Relaxation of a shock in a biased exclusion process with up to 2 particles a site

A particle hops from a site with a to a neighbour with b at rate u(a)v(b) times 16/17 to the right and 1/17 to the left, where u(1…2) = 3, 4 and v(0…1) = 4, 3. Detailed balance makes minus the generator similar to a symmetric H = Σhᵢ on the infinite chain. Bound Δ, the infimum of its positive spectrum over finite changes to the empty chain, the full chain and the kink that is empty on the left and full on the right.

All bounds are rounded outwards (lower ones down, upper ones up). The percentage width comes from the printed bounds, as does the percentage after “at least”, which is rounded down.

By occupations, minus the generator has these nonzero blocks on one bond:
01 10 (and 1 more with this spectrum): [[12,−12], [−192,192]]/17, eigenvalues 0, 12
02 11 20: [[16,−16,0], [−144,153,−9], [0,−256,256]]/17, characteristic polynomial x(289x² − 7225x + 41104), eigenvalues 0, 8.76, 16.2
The largest eigenvalue of any block is at most 163/10. The slowest blocks on two bonds are
001 010 100 (and 1 more with this spectrum): [[12,−12,0], [−192,204,−12], [0,−192,192]]/17, eigenvalues 0, 156/17, 252/17
002 011 020 101 110 200 (and 1 more with this spectrum): [[16,−16,0,0,0,0], [−144,165,−9,−12,0,0], [0,−256,272,0,−16,0], [0,−192,0,204,−12,0], [0,0,−144,−192,345,−9], [0,0,0,0,−256,256]]/17, eigenvalues 0, 7.45, 12.8, 13.9, 16.5, …
012 021 102 111 120 201 210: [[24,−12,−12,0,0,0,0], [−192,208,0,−16,0,0,0], [−192,0,208,−16,0,0,0], [0,−144,−144,306,−9,−9,0], [0,0,0,−256,268,0,−12], [0,0,0,−256,0,268,−12], [0,0,0,0,−192,−192,384]]/17, eigenvalues 0, 10.2, 208/17, 13.8, 268/17, …

Upper bounds. A lone particle or hole has the band w(1 − (8/17)cos k), with w = 12, so Δ ≤ 108/17. A kink's sector has exactly one zero mode, so by min–max the second level of any truncation is at least Δ. The configurations …0022…, …001122…, …0010122…, …002022…, …0012122… give [[16,−16,0,0,0], [−144,177,−12,−9,−12], [0,−192,228,0,0], [0,−256,0,288,0], [0,−192,0,0,228]]/17, whose lowest level is about 0.0271 and whose second is at most 7.84. A droplet, a few particles in the empty chain or holes in the full one, has no zero mode, so its first level counts. It is taken up to translation, at k = 0. Keeping more and more configurations, and leaving out sectors that repeat a last bound:
sector of | configurations kept | Δ ≤ | seconds, including any abandoned larger truncations
…0022… | 5, 19, 147 | 7.84, 6.24, 5.981 | 0.8
…00122… | 6, 22, 164 | 10.2, 7.59, 6.71 | 0.8
…00200… | 3, 5, 9, 15, 31 | 11.5, 11.2, 11.2, 11.2, 11.2 | 0.04
…002100… | 8, 19, 53, 134, 526 | 13.5, 13.4, 13.4, 13.4, 13.4 | 1

Lower bounds. Let εₘ be the least nonzero level of m consecutive terms with open ends. Terms more than 1 apart commute, so their products are ≥ 0, and ‖h‖ ≤ 16.3. Squaring the block and adding its translates, as Knabe did, then gives Δ ≥ (mεₘ − 16.3)/(m − 1). Gosset and Mozgunov's weights j(m + 1 − j) on the terms give (28/27)(ε₆ − 489/280) at m = 6. More flexibly, a semidefinite program makes Σᵢⱼhᵢhⱼ/(m − |i − j|) − γΣhᵢ/m + Y⊗1 − 1⊗Y ≥ 0 on the block, where Y acts on the excited states of m − 1 terms, within each class of strings that they connect. Over all translates Y cancels and only distant products are missing, so H² ≥ γH and Δ ≥ γ.
m | largest matrix | εₘ ≥ | particles in it | Knabe | Gosset–Mozgunov | unknowns in Y | γ | seconds
2 | 7 | 7.452 | 2 | none | none | 5 | 5.889 | 0.04
3 | 19 | 6.646 | 4 | 1.819 | 2.43 | 57 | 5.942 | 0.07
4 | 51 | 6.394 | 4 | 3.092 | 3.73 | 513 | 5.969 | 0.3
5 | 141 | 6.200 | 6 | 3.67 | 4.23 | 4355 | 5.970 | 19
6 | 393 | 6.126 | 6 | 4.0912 | 4.54 | – | not run | 0.5

What mattered at m = 4. Each version of that inequality is limited by a worst block state (uncertified), whose products at distance 0, 1, … add up to about the best γ, in units of its energy. With Y = 0 it has 10, 40, 40, 10% of its energy on successive terms (averaged over degenerate states), whereas Y forces equal shares.
version | % of its energy in the leading parts of h, by particles n on the bond | products by distance | γ
Y = 0 | n = 2: 56, n = 1: 22, n = 3: 22 | 10.189, −5.029, 0.015, 0.0002 | 5.17
no products beyond distance 1 | n = 2: 44, n = 1: 28, n = 3: 28 | 10.567, −4.639 | 5.927
full | n = 2: 44, n = 1: 28, n = 3: 28 | 10.600, −4.641, 0.010, 0.0002 | 5.969

So 5.970 ≤ Δ ≤ 5.981, a width of 0.18% of the upper bound. The sector of …0022… therefore has a level at least 5.8% below the lone particle's and hole's bands.